The low levels of Li₃H₄¹²⁺ as a piece of the simple cubic lattice

Nuclei 1–7, of charges 1, 1, 3, 3, 3, 1, 1, are fixed at (0,1,0), (1,0,0), (1,1,0), (1,1,1), (1,1,2), (1,2,2) and (2,1,2), in units of 0.8. An electron in ℝ³, at distances r₁, …, r₇ from them, has H = −½Δ − 1/r₁ − 1/r₂ − 3/r₃ − 3/r₄ − 3/r₅ − 1/r₆ − 1/r₇ in atomic units. Which levels lie below −8.82, and in what order?

Bounds are rounded outwards (lower ones down, upper ones up). Gaps come from the printed bounds.

The point group C₂h makes the sites within {1,2,6,7} and {3,5} equivalent. Its 4 symmetry sectors are named here by a function that belongs to each, about the centroid, (s) being the invariant one. The second level of (s) is called 2(s). One s orbital on each of the 7 sites spans 3×(s), 2×(z), (x−y) and (x²−y²), and the 21 p orbitals span 5×(s), 7×(z), 5×(x−y) and 4×(x²−y²).

The table gives the distances Rᵢⱼ and, from their unrounded values, the potential of the other charges Zⱼ and ⟨H⟩ (rounded up) in each nucleus's own 1s orbital.
site | to 1 | to 2 | to 3 | to 4 | to 5 | to 6 | to 7 | Σ Zⱼ/Rᵢⱼ | 1s energy
1 | 0 | 1.13 | 0.8 | 1.13 | 1.79 | 1.96 | 2.26 | 9.91 | −8.09
3 | 0.8 | 0.8 | 0 | 0.8 | 1.6 | 1.79 | 1.79 | 9.24 | −13.5
4 | 1.13 | 1.13 | 0.8 | 0 | 0.8 | 1.13 | 1.13 | 11.0 | −15.3

By Birman–Schwinger, the levels below −(4.2)²/2 are as many as the eigenvalues above 4.2 of Σ ZᵢPᵢₙ/n, where Zᵢ is site i's charge and Pᵢₙ projects on its shell n of Sturmians (hydrogen orbitals with exponent 4.2) in the inner product of −½Δ + 8.82. Past shell N, replacing 1/n by 0 can only lower that count, and by 1/(N+1) only raise it. The larger count is finite once 13/(N+1) < 4.2, from N = 3 on. Interval arithmetic gives these numbers of levels in each sector, and of states in all:
N | (s) | (z) | (x−y) | others | states | time
2 | ≥1 | ≥0 | ≥0 | ≥0 | ≥1 | 5 ms
3 | 1–4 | 1–4 | 0–1 | 0–1 | 2–10 | 20 ms
4 | 1–3 | 1–2 | 0–1 | 0 | 2–6 | 20 ms
6 | 2 | 2 | 1 | 0 | 5 | 60 ms
So exactly 5 states, not counting spin, lie below −8.82.

Moving the exponent from 4.2 until a count changes encloses each level E.
level | N=4 (70 ms) | N=8 (0.3 s) | N=11 (2.2 s) | functions | last gap/(−E)
1(s) | [−16.5, −14.3] | [−15.97, −15.77] | [−15.922, −15.841] | 938 | 0.5%
2(s) | [−13.1, −7.8] | [−11.51, −10.98] | [−11.40, −11.19] | 938 | 2%
1(z) | [−14.8, −11.0] | [−13.69, −13.33] | [−13.62, −13.47] | 932 | 1%
2(z) | [−9.92, −8.39] | [−9.611, −9.553] | [−9.601, −9.584] | 932 | 0.2%
1(x−y) | [−9.88, −8.42] | [−9.628, −9.586] | [−9.6218, −9.6129] | 836 | 0.09%
Of 8 pairs of levels in different sectors, these columns order 3, 7 and 8. N = 11 proves 1(s) < 1(z) < 2(s) < 1(x−y) < 2(z).

The first excitation, to 1(z), costs between 2.22 and 2.46.

With all lengths times 2, N = 11 gives 1(s) in [−10.21, −9.92], 1(z) in [−9.42, −8.87], 2(s) in [−9.27, −8.66], 1(x−y) in [−6.155, −6.133] and 2(z) in [−6.228, −6.156]. So on the way 1(x−y) crosses 2(z).